Delsarte–Yudin and Cohn–Woo three-point bounds for 26 axes on ℝP³ with the Coulomb repulsion 1/r

N = 26 undirected axes in ℝ⁴ act as classical particles. Two at an angle θ have the distance r = sin θ. (As unit quaternions they are orientations of a rigid body, and θ is half the rotation angle.) The energy E sums 1/r over all 325 pairs, and E₀ is its minimum.

Bounds are rounded outwards (lower ones down, upper ones up). The percentages that pairs and triples leave or close come from the printed bounds, and shares of the slack are rounded so that they add up.

With t = cos²θ, a pair has f(t) = 1/(1 − t)^(1/2). The zonal polynomials of ℝP³ are P₁ = (4t − 1)/3, P₂ = (16t² − 12t + 1)/5, P₃ = (64t³ − 80t² + 24t − 1)/7, P₄ = (256t⁴ − 448t³ + 240t² − 40t + 1)/9, … By the addition theorem, each structure factor S_k = 1 + (1/13) Σ_pairs P_k(t) is a sum of squares. For h = Σ c_k P_k,
E = 338 c₀ − 13 h(1) + Σ_pairs (f − h) + 13 Σ_(k≥1) c_k S_k,
so E₀ ≥ 338 c₀ − 13 h(1) if h ≤ f and c₁, c₂, … ≥ 0.

Where should h touch f? The uniform moments are ⟨t^j⟩ = 1/4, 1/8, 5/64, 7/128, … If S₁ to S_m vanished, a particle's 25 partners would have Σ t^j = 26⟨t^j⟩ − 1 = 11/2, 9/4, 33/32, 27/64, … up to j = m. Rule m, the Gauss or Radau quadrature for these sums, puts w partners at each root t of a polynomial. As f's derivatives are nonnegative, its Hermite interpolant there is an h ≤ f. Each has c_k ≥ 0, and proves E₀ ≥ 13 Σ w f. The last column is the rule's own 1 + Σ w P_(m+1)(t), which no real configuration can make negative. All entries are calculated from the unrounded t and w.
m | polynomial | t (w) | f(t) | lower bound | S_(m+1)
1 | 50t − 11 | 0.220 (25) | 1.132 | 367.9 | −3.3
2 | t(22t − 9) | 0 (11.56), 9/22 (13.44) | 1.000, 1.301 | 377.58 | −1.0
3 | 128t² − 66t + 3 | 0.050 (14.78), 0.465 (10.22) | 1.026, 1.367 | 378.861 | 1.6
At m = 4, the rule has a root outside (0, 1). Rule 3 has S₅ = 2.6, S₆ = −1.2, S₇ = 1.7, S₈ = 1.1, S₉ = 1.4. Imposing S_k ≥ 0 up to k = 16 gives 378.932.

For an explicit h of degree 3, round the nodes to 0.05, 0.05, 0.45, 0.45 (doubled where h is tangent). Calculated unrounded and shown to 5 decimals, f's divided differences are
order 0: 1.02598, 1.02598, 1.3484, 1.3484
order 1: 0.53999, 0.80605, 1.22582
order 2: 0.66516, 1.04941
order 3: 0.96062
h = 1.02598 + 0.53999(t − 0.05) + 0.66516(t − 0.05)² + 0.96062(t − 0.05)²(t − 0.45)
= 0.99956 + 0.5191t + 0.13682t² + 0.96062t³
= 1.22149 + 0.87155 P₁ + 0.418 P₂ + 0.10507 P₃.
Here f − h = (t − 0.05)²(t − 0.45)² f⁽⁴⁾(ξ)/24 ≥ 0, h(1) = 2.61611 and E₀ ≥ 378.85.

Could real particles follow rule 3? Call its shells A, B. The polynomials ℓ_a = Σ ℓ_ak P_k that are 1 on shell a and 0 on the others are 0.5188 − 1.8078 P₁, 0.4812 + 1.8078 P₁. Sums of their products would be uniform averages, so a pair in shell c, at t, would carry 26 Σ ℓ_ak ℓ_bk P_k(t)/n_k − ℓ_a(1)δ_bc − ℓ_b(1)δ_ac triangles with the other sides a and b, where n_k = 1, 9 counts harmonics. The table uses the unrounded t and ℓ.
ab on c | Gram determinant (best signs) | count
AA on A | 0.871 | 7.064
AB on A | 0.503 | 6.715
BB on A | 0.228 | 3.507
AA on B | 0.503 | 9.708
AB on B | 0.228 | 5.07
BB on B | 0.239 | 4.151
The counts aren't all integers.

For three distinct particles x, y, z let u = x·y, v = x·z, p = y·z − uv and q = (1 − u²)(1 − v²). The zonal polynomials of the azimuths about x become Q₀ = 1, Q₁ = p, Q₂ = (3p² − q)/2, Q₃ = (5p³ − 3pq)/2, Q₄ = (35p⁴ − 30p²q + 3q²)/8, Q₅ = (63p⁵ − 70p³q + 15pq²)/8, … Averaged over triples, for i, j of the parity of k, M_k[i, j] = 24⟨u^i v^j Q_k⟩ + ⟨u^(i+j) (1 − u²)^k⟩ is positive semidefinite, by the same addition theorem, and the Gram determinant requires q ≥ p². A semidefinite program adds this up to total degree D, and interval arithmetic verifies its bound.
D | moments | nearest shells t (w) with w > 0.06, uncertified | lower bound | seconds
12 | 33 | 0 (5.5), 0.09 (9.9), 0.47 (9.7) | no gain | 0.3
16 | 63 | 0 (5), 0.08 (9), 0.2 (1.5), 0.46 (7.9), 0.52 (1.7) | 378.964 | 0.8
20 | 107 | 0.0003 (5.6), 0.04 (3.2), 0.13 (6.8), 0.34 (0.7), 0.48 (8.7) | 379.006 | 7.4
24 | 168 | …, 0.03 (4.4), 0.13 (6.1), 0.22 (1.1), 0.47 (4.5), 0.5 (4.5) | 379.011 | 17

The best of 1000 numerical descents has, numerically, 10 kinds of site, with t from 2×10⁻⁵ to 0.559. Its verified energy gives 379.011 ≤ E₀ ≤ 379.172. Random positions average 413.80, so the correlation energy (the amount that the upper bound saves) is 34.63. Pairs alone leave 0.69% of the correlation energy. Triples close 0% of that at D = 12, 13.3% at D = 16, 30.8% at D = 20 and 32.9% at D = 24, leaving 0.46%.

At D = 20 the gain over pairs (uncertified) falls to 62% without M₁, 60% without M₂, 43% without M₃, 77% without M₄ and 78% without M₅. It stays above 95% without any one of q ≥ p² and M₀. These tests don't cover the other constraints. At D = 24, S₁ to S₇ are 0, 0.00038, 0.0056, 1.9, 1.6, 0.46, 0.22 in the relaxed optimum (where 0 means under 10⁻⁴) and 8.1×10⁻⁵, 0.0011, 0.015, 2.1, 1.2, 0.74, 0.61 in the trial. On the trial, the certificate's slack comes from M₆ (35%), M₄ (16%), M₅ (16%), M₃ (13%), penalized triangles (13%) and smaller terms (7%). No pair's slack can exceed the gap, so interval bounds on it show that a ground state has every r ≥ 0.25.